He⁺ in a hard sphere with a magnetic field

In atomic units and without spin, H = ½(p + A)² − 2/r, with A = 2(−y, x, 0), in the continuum ball r < 2, with ψ = 0 at its wall. Enclose E, the lowest level with L_z = 0 and even parity in z. Levels are counted within that sector.

Bounds are rounded outwards (lower ones and floors down, upper ones up). Gaps come from the printed numbers.

Split off U = 2(x² + y²), which is at least 0 in the ball. The rest, including 2L_z, separates, and local energies bound its first levels:
level | orbital | at least
1 | 1s | −1.934
2 | 2s | 1.680
3 | 3d | 2.485
4 | 5g | 6.919

Try f = (2 − r)Y(0, 0), where Y(ℓ, m) are normalized spherical harmonics with Condon–Shortley signs.
  (x² + y²)Y(0, 0) = r²[(2/3)Y(0, 0) − (2√5/15)Y(2, 0)], and ⟨r²⟩ = 8/7.
With ⟨½p²⟩ = 5/4 and ⟨1/r⟩ = 5/4, E ≤ 1.25 − 2.5 + 32/21 ≤ 0.274, and the variance is 7.030. Temple's bound E ≥ ⟨H⟩ − variance/(ρ − ⟨H⟩) needs a floor ρ under level 2 but above ⟨H⟩, and 1.680 is one.

To raise it, replace U by sU, so that every level rises with s. A floor ρ for one level then stays valid at larger s. There, each negative root of (H − ρ)v = μ(H − ρ)²v in a basis gives a floor ρ + 1/μ for one of the levels below (Lehmann). With 56 polynomials, and each s chosen beforehand from their Ritz values:
s | floor used | new floors, from level 1 | seconds, given the matrices
1 | 6.919 for level 4 | −1.314, 2.821, 4.464 | 0.004
With ρ = 2.821 as the floor for level 2, the single function f gives E ≥ 0.2738 − 7.030/2.547 ≥ −2.5. Four orthogonal functions, each normalized, do better:
function | row of H | row of H² | coefficient
(2 − r)Y(0, 0) | 0.27, 2.33, −0.82, 0 | 7.11, 9.34, −6.30, −3.77 | 10
(2 − r)(r − 1)Y(0, 0) | 2.33, 3.53, −0.87, −0.60 | 9.34, 36.26, −12.69, −15.77 | −2
r²(2 − r)Y(2, 0) | −0.82, −0.87, 4.94, 2.69 | −6.30, −12.69, 39.98, 72.41 | 3
r²(2 − r)(r − 7/5)Y(2, 0) | 0, −0.60, 2.69, 11.93 | −3.77, −15.77, 72.41, 269.32 | −1
That mixture has ⟨H⟩ ≈ −52.99/114 ≈ −0.46, ⟨H²⟩ ≈ 463.72/114 ≈ 4.07 and variance 3.86, so −1.7 ≤ E ≤ −0.4.

Lehmann's lower bound is Temple's for the best mixture. Here it and Ritz's upper bound use polynomials in r, x, y and z that vanish at the wall, and Δ ≈ 4.14 is the distance to level 2.
degree | functions | Lehmann from 1.680 | Lehmann from 2.821 | Ritz | gap/Δ | seconds, given the matrices
1 | 1 | −4.8 | −2.5 | 0.3 | 0.68 | 0.005
2 | 2 | −2.4 | −1.80 | −0.94 | 0.21 | 0.003
3 | 4 | −1.58 | −1.49 | −1.27 | 0.053 | 0.003
4 | 6 | −1.328 | −1.3177 | −1.3117 | 0.0014 | 0.004
5 | 9 | −1.31423 | −1.31375 | −1.31334 | 9.9e-5 | 0.003
7 | 16 | −1.313473 | −1.313464 | −1.313442 | 5.3e-6 | 0.004
9 | 25 | −1.313443496 | −1.313443479 | −1.313443436 | 1.0e-8 | 0.004

The best function has ⟨x² + y²⟩ ≈ 0.262 (f has 0.762), and its largest weights are 0.9953 on Y(0, 0), 0.0046 on Y(2, 0), 2.9e-5 on Y(4, 0) and 1.3e-7 on Y(6, 0) (uncertified).

Scaling the applied field:
factor | steps in s | level 2's floor before | after | lower | upper
0.1 | 0 | 1.680 | 1.680 | −1.92552 | −1.92551
0.3 | 0 | 1.680 | 1.680 | −1.86652 | −1.86651
0.7 | 1 | 1.680 | 2.372 | −1.60142 | −1.60141
1 | 1 | 1.680 | 2.821 | −1.31345 | −1.31344
1.3 | 1 | 1.680 | 3.293 | −0.97834 | −0.97833